Sturmian bounds for HeH₇⁸⁺ as a piece of the square lattice

Nuclei 1–8, of charges 1, 1, 1, 2, 1, 1, 1, 1, are fixed in the xy plane at (0,0), (0,1), (1,0), (1,1), (1,2), (1,3), (2,1) and (3,1). An electron in ℝ³, at distances r₁, …, r₈ from them, has H = −½Δ − 1/r₁ − 1/r₂ − 1/r₃ − 2/r₄ − 1/r₅ − 1/r₆ − 1/r₇ − 1/r₈ in atomic units. We enclose its ground energy E.

Bounds are rounded outwards (lower ones down, upper ones up), and the ratios Mv/v up for E's lower bound and down for its upper one. Gaps and percentages of −E come from the printed bounds.

The point group C₂v makes the sites within {2,3}, {5,7} and {6,8} equivalent. The table gives the distances Rᵢⱼ, the potential of the other charges Zⱼ, and ⟨H⟩ (rounded up) in each nucleus's own 1s orbital. Distances, overlaps and matrices are shown rounded, but used unrounded.
site | to 1 | to 2 | to 3 | to 4 | to 5 | to 6 | to 7 | to 8 | Σ Zⱼ/Rᵢⱼ | 1s energy
1 | 0 | 1 | 1 | 1.41 | 2.24 | 3.16 | 2.24 | 3.16 | 4.94 | −4.66
2 | 1 | 0 | 1.41 | 1 | 1.41 | 2.24 | 2 | 3 | 5.69 | −5.13
4 | 1.41 | 1 | 1 | 0 | 1 | 2 | 1 | 2 | 5.71 | −7.47
5 | 2.24 | 1.41 | 2 | 1 | 0 | 1 | 1.41 | 2.24 | 5.81 | −5.23
6 | 3.16 | 2.24 | 3 | 2 | 1 | 0 | 2.24 | 2.83 | 3.90 | −4.02
Site 4 gives E ≤ −7.47, and merging all 9 units of charge gives E ≥ −40.5.

In the inner product of −½Δ + k²/2, k/rᵢ = Σₙ Pᵢₙ/n, where Pᵢₙ projects on the n² Sturmians of shell n about site i (hydrogen orbitals, all with exponent k). So H ≥ −k²/2 exactly when K = Σ ZᵢPᵢₙ/n is at most k (Birman–Schwinger). Past shell N, replacing 1/n by 1/(N+1) raises K and gives a lower bound on E, while replacing it by 0 gives an upper bound. As Σₙ Pᵢₙ = 1, either leaves a finite matrix.

For N = 1, K ≤ 4.5 + ½Σ ZᵢPᵢ₁, and that sum's nonzero eigenvalues are those of Mᵢⱼ = S(Rᵢⱼ)Zⱼ, with the overlap S(R) = (1+kR)e^(−kR). For a positive v, the top one lies between the least and greatest (Mv)ᵢ/vᵢ (Collatz–Wielandt). At k = 5.6, S(1) = 0.024, S(1.41) = 0.0032 and the rest are under 0.0005. Here are M, with its columns summed over equivalent sites, and a v:
M | 1 | 2,3 | 4 | 5,7 | 6,8 | v | Mv/v
1 | 1 | 0.049 | 0.006 | <0.001 | <0.001 | 1 | 1.056
2 | 0.024 | 1.003 | 0.049 | 0.003 | <0.001 | 1 | 1.080
4 | 0.003 | 0.049 | 2 | 0.049 | <0.001 | 1 | 2.102
5 | <0.001 | 0.003 | 0.049 | 1.003 | 0.024 | 1 | 1.080
6 | <0.001 | <0.001 | <0.001 | 0.024 | 1.000 | 1 | 1.025
So K ≤ 4.5 + 2.102/2 ≤ 5.6, and E ≥ −15.68.
For the upper bound, K ≥ Σ ZᵢPᵢ₁. At k = 2.55, S(1) = 0.277, S(1.41) = 0.125, S(2) = 0.037, S(2.24) = 0.022, S(2.83) = 0.0061, S(3) = 0.0041 and S(3.16) = 0.0029. Here are M, with its columns summed over equivalent sites, and a v:
M | 1 | 2,3 | 4 | 5,7 | 6,8 | v | Mv/v
1 | 1 | 0.554 | 0.250 | 0.045 | 0.006 | 4 | 2.713
2 | 0.277 | 1.125 | 0.554 | 0.162 | 0.026 | 6 | 2.677
4 | 0.125 | 0.554 | 2 | 0.554 | 0.074 | 13 | 2.555
5 | 0.022 | 0.162 | 0.554 | 1.125 | 0.300 | 6 | 2.553
6 | 0.003 | 0.026 | 0.074 | 0.300 | 1.006 | 1 | 3.940
So K reaches 2.553 ≥ 2.55, and E ≤ −3.25125.

More shells, with k tuned, give these bounds in interval arithmetic. Only functions invariant under C₂v are needed, as the ground state is positive.
N | functions | tail 9/(N+1) | lower | upper | gap/(−E) | time
1 | 5 | 9/2 | −15.2 | −3.3 | 156% | 40 ms
2 | 18 | 3 | −9.74 | −4.88 | 64% | 30 ms
3 | 44 | 9/4 | −8.30 | −6.14 | 28% | 30 ms
4 | 86 | 9/5 | −7.89 | −6.87 | 13% | 40 ms
6 | 236 | 9/7 | −7.69 | −7.47 | 2.9% | 0.1 s
8 | 500 | 1 | −7.652 | −7.577 | 0.99% | 0.4 s
12 | 1498 | 9/13 | −7.635 | −7.611 | 0.32% | 4.2 s
13 | 1869 | 9/14 | −7.633 | −7.614 | 0.25% | 7.6 s
From N = 8 to 13 the gap falls like N^−2.8. The upper bound passes site 4's −7.47 by N = 8. An uncertified Ritz calculation in 389 Gaussians gives −7.626.

A cut only misprices the weight beyond it. Here, uncertified, are the N = 13 trial state's weights ⟨Pᵢₙ⟩ in percent, the Gaussians' ⟨1/rᵢ⟩ = −∂E/∂Zᵢ, and the same derivative of the N = 2 lower bound.
site | n=1 | 2 | 3 | 4 | 5 | 6 | 7 | n>7 | ⟨1/rᵢ⟩ | at N=2
1 | 1.8 | 9.8 | 26.6 | 32.8 | 17.5 | 5.2 | 2.1 | 4.2 | 0.736 | 1.35
2 | 7.4 | 25.8 | 38.7 | 20.1 | 3.9 | 1.4 | 0.7 | 2.0 | 1.01 | 1.45
4 | 68.5 | 26.5 | 4.3 | 0.3 | 0.3 | <0.1 | <0.1 | 0.1 | 2.15 | 3.88
5 | 6.8 | 23.8 | 38.8 | 22.1 | 4.4 | 1.4 | 0.7 | 2.0 | 0.987 | 1.44
6 | 0.1 | 1.0 | 6.0 | 18.2 | 29.7 | 23.8 | 9.4 | 11.8 | 0.501 | 1.33
So ⟨−½Δ⟩ ≈ −7.626 + 0.736 + 2×1.01 + 2×2.15 + 2×0.987 + 2×0.501 ≈ 2.4. Cutting only some sites from 8 shells to 2 drops the lower bound from −7.652 to −8.478 for {6,8} (11% of −E), −7.868 for {1} (2.8%), −7.865 for {5,7} (2.8%), −7.852 for {2,3} (2.6%) and −7.658 for {4} (0.079%).

Changing the charge of {1}, at N = 8:
charge | E
0.25 | [−7.116, −7.047]
0.5 | [−7.291, −7.220]
0.75 | [−7.470, −7.397]
1 | [−7.652, −7.577]
1.25 | [−7.839, −7.763]
1.5 | [−8.033, −7.954]
E is concave in it, with slope −⟨1/r₁⟩. So the chords from 1 to 0.25 and 1.5 prove 0.61 ≤ ⟨1/r₁⟩ ≤ 0.912.